Bounds on the spin states of a ligand-centred triangle of ions of spin 1, 1/2 and 1/2

The cluster has six orbitals and eight electrons, with model parameters in eV:
- ion A: orbitals d₁ and d₂ at ε = −3.4; U = 5, J = 0.8
- ions B and C: orbital d₁ at ε = 0; U = 5
- ligand L: orbitals x and y at ε = −6; U = 3, J = 0.6
Each atom has Σ εᵢnᵢ + U Σ nᵢ↑nᵢ↓, plus Kanamori's (U − 5J/2)nᵢnⱼ − 2J Sᵢ·Sⱼ + J(c†ᵢ↑c†ᵢ↓cⱼ↓cⱼ↑ + h.c.) for each pair of its orbitals. The hopping −t Σσ (c†ᵢσ cⱼσ + h.c.) has t = 1.5 for A(d₁)–L(x); t = −0.75 for B(d₁)–L(x) and C(d₁)–L(x); t = 1.3 for B(d₁)–L(y); t = −1.3 for C(d₁)–L(y).

E(S) is this finite model's lowest energy with total spin S, measured from −16.2 eV, the rounded minimum without hopping. Which spin is lowest, and how much of the Hilbert space does a proof need?

Bounds are rounded outwards (lower ones down, upper ones up, after a tiny safety margin that can shift even round values). Unless stated otherwise, differences and percentages come from the printed numbers.

Write n(s) for an atom with n electrons and spin s. The atomic multiplets used below are
- A: 1(1/2) at −3.4; 2(1) at −4.2; 2(0) at −2.6; 3(1/2) at 0.8
- B and C: 0(0) at 0; 1(1/2) at 0; 2(0) at 5
- L: 2(1) at −10.8; 2(0) at −9.6 and −8.4; 3(1/2) at −12; 4(0) at −12

Sort the states of spin S into classes by the multiplet on each atom, merging classes that differ by a symmetry of the bond pattern. If a state's parts have lengths xₖ, then ⟨H⟩ ≥ Σ fₖxₖ² − 2Σ τₖₗxₖxₗ, where fₖ is class k's atomic energy and τₖₗ, for l < k, is the norm of the hopping between two classes. So this comparison matrix's lowest eigenvalue bounds E(S) from below. H also conserves the parity of the electron count in each of {A(d₁), B(d₁), C(d₁), L(x), L(y)} and A(d₂), so each parity sector can have its own matrix, and E(S) is at least the least of their bounds. Numerically a lowest state lies in (odd, odd) for S = 0, 1 and 2. There the matrix has 17 classes for S = 0, 18 classes for S = 1 and five classes for S = 2, of which the table lists the main ones.

class | A B C L | f | τ to earlier rows, S = 0 | τ to earlier rows, S = 1 | τ to earlier rows, S = 2 | x² at the bound, S = 1 | true weight
1 | 2(1) 1(1/2) 1(1/2) 4(0) | 0 | – | – | – | 0.545 | 0.788
2 | 2(0) 1(1/2) 1(1/2) 4(0) | 1.6 | – | – | no such state | 0.042 | <10⁻⁵
3 | 2(1) 2(0) 0(0) 4(0) | 5 | no such state | – | no such state | 0.022 | 0.006
4 | 2(1) 2(0) 1(1/2) 3(1/2) | 5 | 2.12 to 1 | 2.12 to 1, 2.12 to 3 | 2.12 to 1 | 0.186 | 0.130
5 | 3(1/2) 1(1/2) 0(0) 4(0) | 5 | – | – | no such state | 0.016 | 0.002
6 | 3(1/2) 1(1/2) 1(1/2) 3(1/2) | 5 | 1.50 to 1, 1.50 to 2, 2.37 to 5 | 1.50 to 1, 1.50 to 2, 2.37 to 5 | 1.50 to 1 | 0.107 | 0.061
7 | 1(1/2) 2(0) 1(1/2) 4(0) | 5.8 | 1.84 to 4 | 1.84 to 4 | no such state | 0.016 | 0.0007
8 | 2(0) 2(0) 1(1/2) 3(1/2) | 6.6 | 2.12 to 2, 1.06 to 7 | 2.12 to 2, 1.06 to 7 | no such state | 0.011 | 0.00005
9 | 3(1/2) 2(0) 0(0) 3(1/2) | 10 | 1.50 to 5 | 1.50 to 3, 1.50 to 5 | no such state | 0.005 | 0.0007
10 | 2(1) 2(0) 2(0) 2(1) | 11.2 | 2.12 to 4 | 2.12 to 4 | 2.12 to 4 | 0.006 | <10⁻⁵
11 | 3(1/2) 2(0) 1(1/2) 2(1) | 11.2 | 0.750 to 4, 1.68 to 6, 1.30 to 8, 1.84 to 9 | 1.50 to 4, 1.84 to 6, 1.30 to 8, 1.84 to 9 | 1.50 to 4, 1.84 to 6 | 0.015 | 0.005
12 | 2(1) 2(0) 2(0) 2(0) | 12.4 | no such state | 2.12 to 4 | no such state | 0.005 | 0.003
13 | 3(1/2) 2(0) 1(1/2) 2(0) | 12.4 | 1.30 to 4, 1.84 to 6, 0.750 to 8, 1.06 to 9 | 1.30 to 4, 1.84 to 6, 0.750 to 8, 1.06 to 9 | no such state | 0.009 | 0.002
14 | 3(1/2) 2(0) 1(1/2) 2(0) | 13.6 | 1.30 to 4, 1.68 to 6, 0.750 to 8, 1.06 to 9 | 1.30 to 4, 1.68 to 6, 0.750 to 8, 1.06 to 9 | no such state | 0.007 | 0.0004
the rest | … | … | … | … | … | 0.008 | 0.001

With their entries unrounded, the whole matrices' lowest eigenvalues are at least −1.6220, −1.9060 and −1.2165. Next, keep all states below a cut in f. Alone they give an upper bound. Keeping their coupling to the rest, whose own block is replaced by floors from its comparison matrix, gives a lower bound. For S = 1 the cuts keep 2, 4, 35, 47 and 94 of 105 states. The last row is a verified diagonalization, and the others took 0.4 s in all.

method | E(0) | E(1) | E(2)
classes by charge alone | ≥ −2.0128 | ≥ −2.0210 | ≥ −1.2253
classes by multiplet | ≥ −1.8407 | ≥ −2.0884 | ≥ −1.2253
classes by multiplet and parity | ≥ −1.6220 | ≥ −1.9060 | ≥ −1.2165
cut at 1 eV | [−1.622, 0.001] | [−1.906, 0.001] | [−1.217, 0.001]
cut at 3 eV | [−1.622, 0.001] | [−1.906, 0.001] | [−1.217, 0.001]
cut at 6 eV | [−1.552, −1.134] | [−1.428, −1.136] | [−1.1955, −1.1062]
cut at 10 eV | [−1.338, −1.135] | [−1.334, −1.136] | [−1.1955, −1.1062]
cut at 16 eV | [−1.2693, −1.2651] | [−1.2732, −1.2688] | [−1.1955, −1.1954]
all states | [−1.26929, −1.26928] | [−1.27316, −1.27315] | [−1.19547, −1.19546]

For S = 1 the multiplet bound in the sector shown misses the last row's upper end by 0.63285 eV, or 50% of |E(1)|, which measures the gain from hopping. Making the true state's couplings between classes all negative accounts for 0.2% of the unrounded slack; that part is interference around loops of classes. Finer classes needn't help: for S = 1, splitting the charge classes by multiplet lowers the bound. The ground state is a triplet, and the singlet is 3.86 to 3.88 meV higher. Given its upper bound, the rows down to the cut at 16 eV already exclude the other spins shown.

With every hopping scaled, the bound by multiplet and parity and a numerical eigenvector give these brackets.

factor | E(0) | E(1) | E(2) | width/|E(1)|
0.25 | [−0.0856, −0.0840] | [−0.0870, −0.0840] | [−0.08380, −0.08366] | 3.6%
0.5 | [−0.356, −0.331] | [−0.379, −0.331] | [−0.3280, −0.3260] | 15%
1.5 | [−3.907, −2.703] | [−4.611, −2.724] | [−2.482, −2.413] | 69%
2 | [−7.044, −4.648] | [−7.845, −4.580] | [−3.974, −3.837] | 71%